Diffusion coefficient of a lattice gas whose particles have two internal states

Each site of an infinite chain is empty (0) or holds one particle, in state X or Y. Strings of adjacent sites change at these rates, which add where two rules make the same change:
X0 ⇌ 0X: 4 both ways
XY ⇌ YX: 1 both ways
X ⇌ Y: 1 both ways
XY ⇌ YY: 1 both ways
YX ⇌ YY: 1 both ways
In equilibrium the sites are independent, and 0, X, Y have probabilities 1/3, 1/3, 1/3. Particles are conserved, so there is no gap: if nothing else is conserved, hydrodynamics predicts that a wave of small wave number k relaxes at the rate Dk². Bound the Green–Kubo coefficient D.

Bounds are rounded outwards (lower ones down, upper ones up). Percentages come from the printed bounds, and the one after “at least” is rounded down.

The density is 2/3, and the particle number's variance per site is χ = 2/9. By the Varadhan–Spohn formula, Dχ is the infimum of ΣPc(d + δG)². The sum is over the forward moves, of probability P, rate c and particle displacement d, and δG is the change in any weighted count G of local patterns. G = 0 gives Dχ ≤ (1/9)(4) = 4/9, so D ≤ 2.

Upper bounds. Let N count a pattern, with * for any site. Scaling one count optimally removes b²/A, where b = ΣPc·d·δG and A = ΣPc·δG². For G = N(XY) − N(YX), the flux Pc splits by (d, δG), apart from (0, 0), as (0, −2): 1/81, (0, −1): 13/81, (0, 1): 1/9, (1, 0): 16/81, (1, 1): 16/81, (1, 2): 4/81. The distinct gains from a pattern of up to 3 sites that contains no 0, alone or less its mirror image:
G | b | A | D ≤
N(XY) | 4/27 | 38/81 | 1.790
N(XXY) | 4/81 | 143/729 | 1.945
N(XYY) | 4/81 | 185/729 | 1.957
N(XY) − N(YX) | 8/27 | 58/81 | 1.449
N(XXY) − N(YXX) | 8/81 | 184/729 | 1.827
N(XYY) − N(YYX) | 8/81 | 244/729 | 1.869
Together, N(XY) − N(YX), N(X*Y) − N(Y*X) and N(XYY) − N(YYX) have A = [[522,−180,174], [−180,540,102], [174,102,244]]/729 and b = (8/27, 0, 8/81). The weights −A⁻¹b = (−0.554, −0.221, 0.193) remove b·A⁻¹b, and give D ≤ 1.347.

Lower bounds. Take other reversible rates a, of either sign, on the same moves, such that forward minus backward rates in a window equal h(window less its last site) − h(window less its first). Then ΣPa·δG = 0 for every G, and Cauchy–Schwarz gives Dχ ≥ (ΣPad)²/Σ(Pa²/c).
With each rule padded to 2 sites (an odd extra site goes on the right), take a = 5 for X0→0X (c = 4), 3 for XY→YX (c = 1), 2 for XY→YY (c = 2), −2 for YX→YY (c = 1), and otherwise 0. Here c counts only the rules as padded. Then h = 5[X], where brackets test a pattern. So Dχ ≥ (5/9)²/(85/36), and D ≥ 10/17.
With each rule padded to 3 sites (an odd extra site goes on the right), take a = 17 for X00→0X0 (c = 4), 17 for X0X→0XX (c = 4), 17 for X0Y→0XY (c = 4), 4 for XY0→YX0 (c = 1), 3 for XYX→YXX (c = 1), 3 for XYY→YXY (c = 1), 6 for 0XX→0YX (c = 1), 6 for 0XY→0YY (c = 1), −6 for XX0→XY0 (c = 1), −7 for YX0→YY0 (c = 2), −2 for YXX→YYX (c = 2), −2 for YXY→YYY (c = 2), 1 for XY0→YY0 (c = 1), 2 for XYX→YYX (c = 1), 2 for XYY→YYY (c = 1), and otherwise 0. Here c counts only the rules as padded. Then h = 17[X*] − 6[XX] − 6[XY] + 6[YX] + 6[YY]. So Dχ ≥ (17/9)²/(1585/108), and D ≥ 1.094.

Optimizing over all patterns, or all such rates, within a window:
sites | independent choices of a | D ≥ | D ≤ | seconds
2 | 2 | 0.5882 | 1.449 | 0.01
3 | 6 | 1.094 | 1.345 | 0.01
4 | 19 | 1.191 | 1.325 | 0.08
5 | 55 | 1.279 | 1.321 | 0.8
6 | 168 | 1.296 | – | 1

So 1.296 ≤ D ≤ 1.321, a width of 1.9% of the upper bound. The uncorrelated estimate G = 0 is too high by at least 51%. With the same rates at other densities (a on 5 sites, G on 4):
density | bound from G = 0 | D ≥ | D ≤
2/11 | 2.000 | 1.780 | 1.802
2/5 | 2.000 | 1.542 | 1.579
6/7 | 2.000 | 1.106 | 1.155
18/19 | 2.000 | 1.028 | 1.078